Sturmian bounds for H₈⁷⁺ as a piece of the diamond lattice

Nuclei 1–8, each of charge 1, are fixed at (0,2,2), (1,1,1), (1,3,3), (2,0,2), (2,2,0), (2,4,2), (3,1,3) and (4,2,2), in units of 1.2/√3. An electron in ℝ³, at distances r₁, …, r₈ from them, has H = −½Δ − 1/r₁ − … − 1/r₈ in atomic units. We enclose its ground energy E.

Bounds are rounded outwards (lower ones down, upper ones up), and the ratios Mv/v up for E's lower bound and down for its upper one. Gaps and percentages of −E come from the printed bounds.

The point group Cs makes the sites within {1,4}, {3,7} and {6,8} equivalent. The table gives the distances Rᵢⱼ, the potential of the other charges Zⱼ, and ⟨H⟩ (rounded up) in each nucleus's own 1s orbital. Distances, overlaps and matrices are shown rounded, but used unrounded.
site | to 1 | to 2 | to 3 | to 4 | to 5 | to 6 | to 7 | to 8 | Σ Zⱼ/Rᵢⱼ | 1s energy
1 | 0 | 1.2 | 1.2 | 1.96 | 1.96 | 1.96 | 2.30 | 2.77 | 3.99 | −4.05
2 | 1.2 | 0 | 1.96 | 1.2 | 1.2 | 2.30 | 1.96 | 2.30 | 4.39 | −4.30
3 | 1.2 | 1.96 | 0 | 2.30 | 2.30 | 1.2 | 1.96 | 2.30 | 3.99 | −4.05
5 | 1.96 | 1.2 | 2.30 | 1.96 | 0 | 1.96 | 2.30 | 1.96 | 3.74 | −3.92
6 | 1.96 | 2.30 | 1.2 | 2.77 | 1.96 | 0 | 2.30 | 1.96 | 3.60 | −3.80
Site 2 gives E ≤ −4.30, and merging all 8 units of charge gives E ≥ −32.

In the inner product of −½Δ + k²/2, k/rᵢ = Σₙ Pᵢₙ/n, where Pᵢₙ projects on the n² Sturmians of shell n about site i (hydrogen orbitals, all with exponent k). So H ≥ −k²/2 exactly when K = Σ ZᵢPᵢₙ/n is at most k (Birman–Schwinger). Past shell N, replacing 1/n by 1/(N+1) raises K and gives a lower bound on E, while replacing it by 0 gives an upper bound. As Σₙ Pᵢₙ = 1, either leaves a finite matrix.

For N = 1, K ≤ 4 + ½Σ ZᵢPᵢ₁, and that sum's nonzero eigenvalues are those of Mᵢⱼ = S(Rᵢⱼ)Zⱼ, with the overlap S(R) = (1+kR)e^(−kR). For a positive v, the top one lies between the least and greatest (Mv)ᵢ/vᵢ (Collatz–Wielandt). At k = 4.6, S(1.2) = 0.026, S(1.96) = 0.0012 and the rest are under 0.0005. Here are M, with its columns summed over equivalent sites, and a v:
M | 1,4 | 2 | 3,7 | 5 | 6,8 | v | Mv/v
1 | 1.001 | 0.026 | 0.026 | 0.001 | 0.001 | 1 | 1.057
2 | 0.052 | 1 | 0.002 | 0.026 | 0.001 | 1 | 1.082
3 | 0.026 | 0.001 | 1.001 | <0.001 | 0.026 | 1 | 1.056
5 | 0.002 | 0.026 | 0.001 | 1 | 0.002 | 1 | 1.032
6 | 0.001 | <0.001 | 0.026 | 0.001 | 1.001 | 1 | 1.031
So K ≤ 4 + 1.082/2 ≤ 4.6, and E ≥ −10.58.
For the upper bound, K ≥ Σ ZᵢPᵢ₁. At k = 1.95, S(1.2) = 0.322, S(1.96) = 0.106, S(2.30) = 0.062 and S(2.77) = 0.029. Here are M, with its columns summed over equivalent sites, and a v:
M | 1,4 | 2 | 3,7 | 5 | 6,8 | v | Mv/v
1 | 1.106 | 0.322 | 0.384 | 0.106 | 0.134 | 5 | 2.067
2 | 0.643 | 1 | 0.211 | 0.322 | 0.124 | 6 | 2.009
3 | 0.384 | 0.106 | 1.106 | 0.062 | 0.384 | 5 | 1.972
5 | 0.211 | 0.322 | 0.124 | 1 | 0.211 | 4 | 2.112
6 | 0.134 | 0.062 | 0.384 | 0.106 | 1.106 | 4 | 1.952
So K reaches 1.952 ≥ 1.95, and E ≤ −1.90125.

More shells, with k tuned, give these bounds in interval arithmetic. Only functions invariant under Cs are needed, as the ground state is positive.
N | functions | tail 8/(N+1) | lower | upper | gap/(−E) | time
1 | 5 | 4 | −10.3 | −1.9 | 164% | 30 ms
2 | 23 | 8/3 | −6.21 | −3.19 | 59% | 40 ms
3 | 62 | 2 | −5.33 | −4.28 | 20% | 30 ms
4 | 130 | 8/5 | −5.19 | −4.89 | 5.9% | 60 ms
6 | 385 | 8/7 | −5.145 | −5.105 | 0.78% | 0.2 s
8 | 852 | 8/9 | −5.138 | −5.122 | 0.31% | 0.7 s
10 | 1595 | 8/11 | −5.1347 | −5.1273 | 0.14% | 2.2 s
From N = 6 to 10 the gap falls like N^−3.3. The upper bound passes site 2's −4.30 by N = 4. An uncertified Ritz calculation in 380 Gaussians gives −5.1319.

A cut only misprices the weight beyond it. Here, uncertified, are the N = 10 trial state's weights ⟨Pᵢₙ⟩ in percent, the Gaussians' ⟨1/rᵢ⟩ = −∂E/∂Zᵢ, and the same derivative of the N = 2 lower bound.
site | n=1 | 2 | 3 | 4 | 5 | 6 | n>6 | ⟨1/rᵢ⟩ | at N=2
1 | 11.9 | 27.8 | 34.0 | 19.4 | 4.7 | 0.9 | 1.3 | 0.819 | 1.37
2 | 23.0 | 36.0 | 27.0 | 10.4 | 2.3 | 0.5 | 0.8 | 1.01 | 1.65
3 | 9.0 | 22.1 | 31.6 | 25.3 | 9.2 | 1.0 | 1.8 | 0.741 | 1.21
5 | 7.5 | 22.6 | 36.3 | 25.5 | 5.7 | 0.8 | 1.6 | 0.733 | 1.16
6 | 3.7 | 13.2 | 28.1 | 31.5 | 16.8 | 3.7 | 3.0 | 0.603 | 1.05
So ⟨−½Δ⟩ ≈ −5.132 + 2×0.819 + 1.01 + 2×0.741 + 0.733 + 2×0.603 ≈ 0.94. Cutting only some sites from 8 shells to 2 drops the lower bound from −5.138 to −5.433 for {6,8} (5.8% of −E), −5.320 for {3,7} (3.5%), −5.260 for {1,4} (2.4%), −5.212 for {5} (1.4%) and −5.171 for {2} (0.64%).

Changing the charge of {1,4}, at N = 8:
charge | E
0.25 | [−4.033, −4.021]
0.5 | [−4.375, −4.363]
0.75 | [−4.742, −4.729]
1 | [−5.138, −5.122]
1.25 | [−5.565, −5.544]
1.5 | [−6.030, −5.998]
E is concave in it, with slope −2⟨1/r₁⟩. So the chords from 1 to 0.75 and 1.25 prove 0.76 ≤ ⟨1/r₁⟩ ≤ 0.886.